Casimir inequalities for the spin-1 Heisenberg ladder with second-neighbour leg bonds

Each cell n ∈ ℤ has spins aₙ and bₙ of length 1 (ħ = 1), and

H = Σₙ [2 (aₙ·aₙ₊₁ + bₙ·bₙ₊₁) + aₙ·bₙ + 4 (aₙ·aₙ₊₂ + bₙ·bₙ₊₂)].

Bound the ground-state energy per cell, e, in exact rationals by adding angular momenta.

Bounds are rounded outwards (lower ones down, upper ones up), but a fraction's decimal after ≈ is rounded to the nearest. The gap and percentages come from the printed bounds.

Averaged over n, let x = ⟨aₙ·aₙ₊₁ + bₙ·bₙ₊₁⟩/2, y = ⟨aₙ·bₙ⟩ and z = ⟨aₙ·aₙ₊₂ + bₙ·bₙ₊₂⟩/2, so that e = 4x + y + 8z. A block here is two groups of spins, with one coupling inside each and one between them. The pairs in a group of total length A add up to [A(A + 1) − Σs(s + 1)]/2, and groups of lengths A ≥ B have a scalar product in [−B(A + 1), AB]. A block's lowest level, averaged over its images under the lattice's symmetries, is a linear inequality on the means, and a linear program combines these.

Single bonds give x ≥ −2, y ≥ −2 and z ≥ −2, so e ≥ −8 − 2 − 16 = −26.

Blocks of three spins:
- With a₁ + a₃ of length 0, 1 or 2, a₂·(a₁ + a₃) + 2 a₁·a₃ is at least 0 − 4 = −4, −2 − 2 = −4 or −3 + 2 = −1, so x + z ≥ −2 (the last optimum had −4).
- a₁·(b₁ + a₃) ≥ −1×(2 + 1), so y + z ≥ −3 (was −4).
- a₃·(a₁ + a₅) ≥ −1×(2 + 1), so z ≥ −3/2 (was −2).
Then e = 4(x + z) + (y + z) + 3z ≥ −8 − 3 − 9/2 = −31/2 = −15.5. An optimal point is x = −1/2, y = −3/2, z = −3/2.

Blocks of four spins:
- With a₂ + a₃ of length 0, 1 or 2, 2 (a₁ + a₄)·(a₂ + a₃) + 3 a₂·a₃ is at least 0 − 6 = −6, −6 − 3 = −9 or −12 + 3 = −9, so 7x + 4z ≥ −9 (was −19/2).
- a₃·(a₁ + b₃ + a₅) ≥ −1×(3 + 1), so y + 2z ≥ −4 (was −9/2).
Then e = (4/7)(7x + 4z) + (y + 2z) + (26/7)z ≥ −36/7 − 4 − 39/7 = −103/7 ≈ −14.7143. An optimal point is x = −3/7, y = −1, z = −3/2. Such blocks of five or six gain nothing in x, y and z alone.

Bring in the uncoupled p = ⟨aₙ·aₙ₊₃ + bₙ·bₙ₊₃⟩/2 and q = ⟨aₙ·aₙ₊₄ + bₙ·bₙ₊₄⟩/2, which must cancel in the end:
- With a₁ + a₂ + a₄ + a₅ of length 0, 1, 2, 3 or 4, 3 a₃·(a₁ + a₂ + a₄ + a₅) + a₁·a₂ + a₁·a₄ + a₁·a₅ + a₂·a₄ + a₂·a₅ + a₄·a₅ is at least −4, −9, −10, −10 or −9, so 8x + 7z + 2p + q ≥ −10.
- With a₁ + a₂ of length 0, 1 or 2, −2 a₅·(a₁ + a₂) + a₁·a₂ is at least 0 − 2 = −2, −2 − 1 = −3 or −4 + 1 = −3, so x − 2p − 2q ≥ −3.
- With a₁ + a₅ of length 0, 1 or 2, 2 a₃·(a₁ + a₅) + a₁·a₅ is at least 0 − 2 = −2, −4 − 1 = −5 or −6 + 1 = −5, so 4z + q ≥ −5.
Then e = (4/9)(8x + 7z + 2p + q) + (4/9)(x − 2p − 2q) + (y + 2z) + (10/9)z + (4/9)(4z + q) ≥ −40/9 − 4/3 − 4 − 5/3 − 20/9 = −41/3 ≈ −13.6667. An optimal point is x = −1/6, y = −1, z = −3/2, p = 5/12, q = 1.

All two-group blocks of up to six among nine consecutive spins (ordered a₁, b₁, a₂, …), with 9 unknowns, give e ≥ −653/48 ≈ −13.6042 from 7 inequalities, a separate certificate that is not printed. The uncoupled p and q were picked with hindsight, by trying subsets of the means in this program's certificate.

From above, take products of blocks in which two groups at full length are coupled to their least total spin. The projection theorem gives the moments, and a bond between blocks has their product. Periods of 1, 2, 3 and 4 cells were searched.
- Single spins, repeated every four cells: point a₁, b₂, b₃, a₄ up and b₁, a₂, a₃, b₄ down. Then x = (−4×1 + 4×1)/8 = 0, y = −1 and z = −1, so e ≤ −9.
- Pairs: nothing lower was found.
- Up to four spins: nothing lower was found.

Numerically, locally translation-invariant density matrices on 7 spins certify e ≥ −16.175 (0.5 s for the best cluster tried), and a matrix-product state of bond dimension 32 certifies e ≤ −11.676 (2 s). The gap between the rational bounds −653/48 (from all two-group blocks) and −9 is 4.60, about 39% of |e| ≈ 11.676.

The matrix-product state has x = −0.0741, y = −0.8388, z = −1.3176, p = 0.1001 and q = 0.7692 (uncertified). Its excess over −41/3, which includes its own error, is the sum of each inequality's slack times its multiplier:

inequality | slack | multiplier | product
8x + 7z + 2p + q ≥ −10 | 1.1534 | 4/9 | 0.5126
x − 2p − 2q ≥ −3 | 1.1873 | 4/9 | 0.5277
y + 2z ≥ −4 | 0.5260 | 1 | 0.5260
z ≥ −3/2 | 0.1824 | 10/9 | 0.2027
4z + q ≥ −5 | 0.4988 | 4/9 | 0.2217

These products, from the rounded means, add up to 1.9907.

With coupling J on the z bonds, e = 4x + y + 2Jz. Keep to coupled pairs. Other blocks then matter too:
- a₂·(a₁ + a₃) ≥ −1×(2 + 1), so x ≥ −3/2.
- With a₁ + a₃ of length 0, 1 or 2, 2 a₂·(a₁ + a₃) + a₁·a₃ is at least 0 − 2 = −2, −4 − 1 = −5 or −6 + 1 = −5, so 4x + z ≥ −5.
- a₂·(a₁ + b₂ + a₃) ≥ −1×(3 + 1), so 2x + y ≥ −4.
- With a₂ + a₃ of length 0, 1 or 2, (a₁ + a₄)·(a₂ + a₃) + 3 a₂·a₃ is at least 0 − 6 = −6, −3 − 3 = −6 or −6 + 3 = −3, so 5x + 2z ≥ −6.

J | optimal x, y, z | e ≥
0 to 1/4 | −3/2, −1, 1 | −7 + 2J
1/4 to 2/5 | −4/3, −4/3, 1/3 | −20/3 + (2/3)J
2/5 to 8/7 | −1, −2, −1/2 | −6 − J
8/7 to 15/7 | −5/7, −2, −1 | −34/7 − 2J
15/7 to 8 | −3/7, −1, −3/2 | −19/7 − 3J